Band bottom of a hexagonal array of quantum dots with plane group p6mm

A particle in the infinite continuum has H = −∇²/(4π²) + V. The cell is spanned by two unit vectors 120° apart. With centres in fractional coordinates, V = −1.5 in discs of radius 0.11 centred at (0, 0.3), (0, 0.7), (0.3, 0), (0.3, 0.3), (0.7, 0) and (0.7, 0.7); and V = 0 elsewhere. Bound its least energy E₀.

Bounds are rounded outwards (lower ones down, upper ones up), and each term in a sum's upper bound is rounded up. Percentage widths come from the printed numbers.

The discs fill f = 6×π×0.11²/(√3/2) ≈ 0.263364 of the cell. So ⟨V⟩ ≈ −0.395046, its variance is σ² ≈ 0.4365, and −1.5 ≤ E₀ ≤ −0.3950. Wave vectors are listed in the reciprocal basis, so exp(2πi G·r) is periodic for integers G = (h, j), and |G|² = (4/3)[h² + hj + j²]. The ground state is periodic, and every wave but the constant has kinetic energy t = |G|² ≥ 4/3. Temple's bound is ⟨V⟩ − σ²/(4/3 − 1.5 − ⟨V⟩) ≥ −2.31, no better than min V. Capping all those t at 4/3 lowers H to 4/3 + V minus 4/3 times the projector on the constant. So E is a lower bound if 4/3 + V − E is positive, with harmonic mean at least 4/3. At E = −0.8139 that mean is 1/(0.263364/(4/3 − 0.6861) + 0.736636/(4/3 + 0.8139)) ≈ 1.33339.

The Fourier coefficients are V(G) = V f F S, where F = 2J₁(x)/x at x = 2π|G| × radius, and S is the mean of exp(−2πi G·r) over the centres. Let w sum |V(G)|² over a set of equivalent G, so that by Parseval the w total σ². Off the constant, H ≥ t − 1.5, so by the Schur complement any E below −1/6 with Σ w/(t − 1.5 − E) ≤ ⟨V⟩ − E is a lower bound. Try E = −0.5006, with F and w calculated from unrounded values:

G | count | t | x | F | S | w | w/(t − 0.9994) ≤
(1, 0) | 6 | 4/3 | 0.80 | 0.922 | 0.127 | 0.012917 | 0.03869
(1, 1) | 6 | 4 | 1.38 | 0.779 | −0.476 | 0.1287 | 0.04290
(2, 0) | 6 | 16/3 | 1.60 | 0.714 | −0.206 | 0.0202 | 0.00467
(2, 1) | 12 | 28/3 | 2.11 | 0.537 | −0.103 | 0.00573 | 0.00069
(3, 0) | 6 | 12 | 2.39 | 0.436 | 0.873 | 0.1353 | 0.01230
(2, 2) | 6 | 16 | 2.76 | 0.305 | −0.436 | 0.0166 | 0.00111
(3, 1) | 12 | 52/3 | 2.88 | 0.266 | 0.270 | 0.00967 | 0.00060
(4, 0) | 6 | 64/3 | 3.19 | 0.166 | 0.539 | 0.00748 | 0.00037

The remaining 0.0999, or 23% of σ², has t ≥ 76/3 and adds at most 0.00411. The total, 0.10544, is under ⟨V⟩ − E ≥ 0.10555, so E₀ ≥ −0.5006, which beats −0.8139.

In real space, cut out a disc of radius 0.15 around each dot, with a free (Neumann) wall, which can only lower the energy. These don't overlap, and H ≥ 0 between them. At E = −0.8297 the radial solution J₀(qr) has q ≈ 5.144, no node, and u′/u ≈ −1.517 at r = 0.11. The outer solution, with decay rate 5.7232 and no slope at the wall, has the lower value −1.518 there. Joined, they make a positive u with Hu ≥ Eu, so E₀ ≥ −0.8297, which is no better than −0.5006.

Now keep all waves below t = Λ, and write [g] for a function's matrix in them. Schur's bound subtracts ([V²] − [V]²)/(Λ − 1.5 − E) from [V]. Capping the kinetic energy at Λ replaces [V] by [1/(Λ + V − E)]⁻¹ − Λ + E, since a positive g is at least [1/g]⁻¹. Either way, E is a lower bound if t plus that matrix has no eigenvalue below E.

waves | Λ | Ritz (upper) | Schur | capped | width/(⟨V⟩ − E₀) | time
1 | 4/3 | −0.39 | −0.96 | −0.82 | 678% | 3 ms
7 | 4 | −0.40 | −0.55 | −0.54 | 221% | 3 ms
19 | 28/3 | −0.439 | −0.481 | −0.477 | 60% | 3 ms
73 | 28 | −0.4574 | −0.4617 | −0.4616 | 6.6% | 7 ms
199 | 76 | −0.45835 | −0.45921 | −0.45920 | 1.3% | 37 ms
595 | 676/3 | −0.45850 | −0.45870 | −0.45870 | 0.32% | 0.5 s

So −0.45870 ≤ E₀ ≤ −0.45850. The table's percentages take ⟨V⟩ − E₀ as 0.063454. From 73 waves on, the width falls about as Λ^−1.5. The Ritz state has kinetic energy 0.066, and 35% of its weight in the discs, which fill 26%.

Second-order perturbation theory has Σw/t ≈ 0.00969 + 0.03218 + 0.00379 + 0.00061 + 0.01128 + 0.00104 + 0.00056 + 0.00035, plus at most 0.00395. Its energy, in [−0.4585, −0.4545], isn't placed on either side of E₀ by these bounds.

At other strengths:

V scaled by | ⟨V⟩ | capped, one wave | E₀ from 199 waves
−1 | 0.3950 | 0.2000 | [0.33798, 0.33858]
0.25 | −0.0988 | −0.1220 | [−0.10264, −0.10258]
1 | −0.3950 | −0.8139 | [−0.45920, −0.45835]
4 | −1.5802 | −5.0814 | [−2.634, −2.617]